17 + 5 unequal charges on the sphere S⁴ with the logarithmic repulsion −ln r

22 classical particles lie on the unit sphere in ℝ⁵: 17 of kind A with charge q = 1 and 5 of kind B with charge q = 3. A pair at chord distance r has the energy qq′ times −ln r. Enclose the lowest total energy E₀.

Bounds are rounded outwards (lower ones down, upper ones up). Unless stated otherwise, gaps come from the printed bounds.

With t = x·y = 1 − r²/2, two unit charges have f(t) = −½ ln(2 − 2t). The zonal polynomials of S⁴ are P₁ = t, P₂ = (5t² − 1)/4, P₃ = (7t³ − 3t)/4, P₄ = (21t⁴ − 14t² + 1)/8, … By the addition theorem, Σ_ij z_i z_j P_k(t_ij) ≥ 0 for any weights z.

First take z = q. Then any h = Σ c_k P_k ≤ f with c₁, c₂, … ≥ 0 gives E₀ ≥ [1024c₀ − 62h(1)]/2, as Σq = 32 and Σq² = 62. That is the Delsarte–Yudin problem for M = 512/31 ≈ 16.516 equal particles. If their low multipoles vanished, a particle's partners would have Σ t^j = M⟨t^j⟩ − 1, with the uniform average ⟨t^j⟩, that is −1, 2.3032, −1, 0.4157, … The best h of degree m touches f at the nodes t of their Gauss or Radau rule, with weights w, and proves 31 Σ w f. The table uses the unrounded t and w.
m | t (w) | f(t) | lower bound
1 | −0.064 (15.52) | −0.3778 | −181.8
2 | −1 (2.2), 0.090 (13.32) | −0.6931, −0.2995 | −170.88
3 | −0.590 (5.32), 0.210 (10.2) | −0.5785, −0.2288 | −167.72

A single h touches f at the same t for all pairs, whatever their charges. Instead give pairs of the kinds a and b their own h_ab = c_ab + Σ G_k[a, b] P_k ≤ f. If the matrices G_k are positive semidefinite, each multipole term T_k = ½ Σ_ij q_i q_j G_k[a_i, a_j] P_k(t_ij) is nonnegative, and E is a constant plus Σ_pairs qq′(f − h_ab) + Σ T_k. A certificate of degree 4, checked in interval arithmetic, is
h_AA = −0.286418 + 0.58754 P₁ + 0.2664 P₂ + 0.12331 P₃ + 0.03772 P₄
h_AB = −0.295817 + 0.55262 P₁ + 0.2079 P₂ + 0.06042 P₃ + 0.00127 P₄
h_BB = −0.306058 + 0.51978 P₁ + 0.16225 P₂ + 0.02961 P₃ + 0.00005 P₄
The G_k pass an exact positivity test, with determinants 2.7×10⁻⁶, 9.9×10⁻⁷, 6.3×10⁻⁷, 2.7×10⁻⁷. The constant is qq′c_ab for each pair, less ½q² Σ_k G_k[a, a] for each particle:
E₀ ≥ 136 × (−0.286418) + 255 × (−0.295817) + 90 × (−0.306058) − 8.5 × 1.01497 − 22.5 × 0.71169 = −166.571673.

Semidefinite programs give the best certificates. The middle columns are the dual optimum's nearest shell with at least 0.05 partners, as t (partners), and are uncertified.
degree | A around A | A around B | B around B | lower bound | seconds
1 | −0.001 (16) | −0.07 (17) | −0.144 (4) | −181.5 | 0.07
2 | 0.195 (14.12) | 0.077 (13.71) | −0.054 (4) | −170.46 | 0.1
4 | 0.424 (8.38) | 0.186 (10.75) | −0.029 (3.85) | −166.570 | 0.2
5 | 0.418 (8.81) | 0.193 (9.8) | −0.006 (4) | −166.522 | 0.2
9 | 0.418 (8.81) | 0.193 (9.8) | −0.006 (4) | −166.522 | 0.3
16 | 0.418 (8.81) | 0.193 (9.8) | −0.006 (4) | −166.522 | 0.4

The best of 800 numerical descents has its nearest pairs in these ranges (up to four in a row).
pairs | t (partners) | energy of all such pairs
A around A | 0.5 to 0.44 (3.53), 0.38 (3.53), 0.16 (0.59), −0.16 (0.59) | −41.0329
A around B | 0.3 to 0.28 (5), 0.19 (6), −0.3 (1), −0.66 (4) | −88.3247
B around B | −0.14 (4) | −36.9717
So −166.522 ≤ E₀ ≤ −166.329. Relative to the correlation energy (the 33.34 saved over random positions), the gap is 4.2% with a single h of degree 3, and with matrices 46% at degree 1, 12% at 2, 0.72% at 4, 0.58% at 5, 0.58% at 9 and 0.58% at 16.

From unrounded values, the last gap comes from f − h on AB pairs (35%), f − h on BB pairs (27%), T₄ (17%), f − h on AA pairs (11%) and other terms, each no larger (10% in all). In the degree-16 certificate, the top eigenvectors of G₁, G₂, …, times the charges, weight a B 2.81, 2.28, 1.36, 0.06, −1.48 times as much as an A, against the charge ratio 3.